The Neumann gap of a polyomino of 15 squares

· · · A · · · · ·
· · B C D E F G H
I J K · L · · · ·
· · M N O · · · ·

With ∂ψ/∂n = 0 on the boundary of these 15 unit squares, the continuum −∇² has λ₁ = 0. Bound λ₂. Where is its eigenfunction steepest?

Bounds are rounded outwards (lower ones down, upper ones up). Widths come from the printed bounds.

Let m be the mean of ψ on a square. Over adjacent pairs, Σ(m − m′)² ≤ ∫|∇ψ|², and the variance within the squares is at most ∫|∇ψ|²/π². Adding the variances between and within them gives 1/λ₂ ≤ 1/a + 1/π², where a is the gap of the squares' graph Laplacian.

Dropping KM leaves a tree. Join every pair of squares by its path. By Cauchy–Schwarz, 15/a is at most the largest total length of the paths through one link.

link | smaller side | sizes | each side's summed distances to it | total length
CD | ABCIJK | 6, 9 | 11, 20 | 6×9 + 9×11 + 6×20 = 273
BC | BIJK | 4, 11 | 6, 30 | 4×11 + 11×6 + 4×30 = 230
DE | EFGH | 4, 11 | 6, 27 | 4×11 + 11×6 + 4×27 = 218
DL | LMNO | 4, 11 | 6, 27 | 4×11 + 11×6 + 4×27 = 218
BK | IJK | 3, 12 | 3, 41 | 3×12 + 12×3 + 3×41 = 195
EF | FGH | 3, 12 | 3, 38 | 3×12 + 12×3 + 3×38 = 186
LO | MNO | 3, 12 | 3, 38 | 3×12 + 12×3 + 3×38 = 186
JK | IJ | 2, 13 | 1, 53 | 2×13 + 13×1 + 2×53 = 145
FG | GH | 2, 13 | 1, 50 | 2×13 + 13×1 + 2×50 = 139
NO | MN | 2, 13 | 1, 50 | 2×13 + 13×1 + 2×50 = 139
IJ | I | 1, 14 | 0, 66 | 14 + 66 = 80
GH | H | 1, 14 | 0, 63 | 14 + 63 = 77
MN | M | 1, 14 | 0, 63 | 14 + 63 = 77
AC | A | 1, 14 | 0, 39 | 14 + 39 = 53

So a ≥ 5/91 and λ₂ ≥ 0.0546. The full Laplacian has the diagonal (1, 2, 3, 3, 2, 2, 2, 1, 1, 2, 3, 2, 2, 2, 2). With 0.109 taken off it, the pivots are 0.891, 1.89, 1.24, 2.08, 1.41, 1.18, 1.05, −0.066, 0.891, 0.769, 0.896, 2.20, 0.764, 0.582, 0.018. Only H's is negative, so a > 0.109 and λ₂ ≥ 0.107. From above, try a bilinear ψ with these corner values:

  ·   ·   ·  −4  −4   ·   ·   ·   ·   ·
  ·   ·  −7  −5  −3   4  10  17  21  23
−11 −10  −8  −6  −2   2  11  17  21  23
−11 −10  −8  −7  −4  −3   ·   ·   ·   ·
  ·   ·  −8  −7  −5  −4   ·   ·   ·   ·

Summed from A to O, ∫|∇ψ|² = (10 + 30 + 58 + 192 + 348 + 256 + 96 + 24 + 6 + 24 + 16 + 120 + 6 + 40 + 12)/6 = 619/3, ∫ψ² = (580 + 1536 + 604 + 96 + 1812 + 6934 + 13044 + 17436 + 3972 + 2928 + 1900 + 168 + 2028 + 1210 + 582)/36 = 27415/18 and ∫ψ = 3/2. Without its mean, ψ gives λ₂ ≤ 0.136. On triangles of diameter h, Crouzeix–Raviart elements with Liu's correction, and conforming linear ones, give these lower and upper bounds:

h | edges | lower | upper | width/upper | time
1 | 105 | 0.115 | 0.136 | 15% | 10 ms
1/2 | 390 | 0.1209 | 0.1288 | 6.1% | 20 ms
1/4 | 1500 | 0.1231 | 0.1264 | 2.6% | 30 ms
1/8 | 5880 | 0.1241 | 0.1254 | 1.0% | 0.2 s (also bounding λ₃ to λ₆)

As the last mesh also gives λ₃ ≥ 0.387, the level is simple. An accurate trial state spends these percentages of its kinetic energy in each square, uncertified:

 ·  ·  ·  1  ·  ·  ·  ·  ·
 ·  ·  3  7 16 28 19  8  1
<1  2  2  ·  7  ·  ·  ·  ·
 ·  ·  1  3  2  ·  ·  ·  ·

D, E and F take 63% of it, on 20% of the area.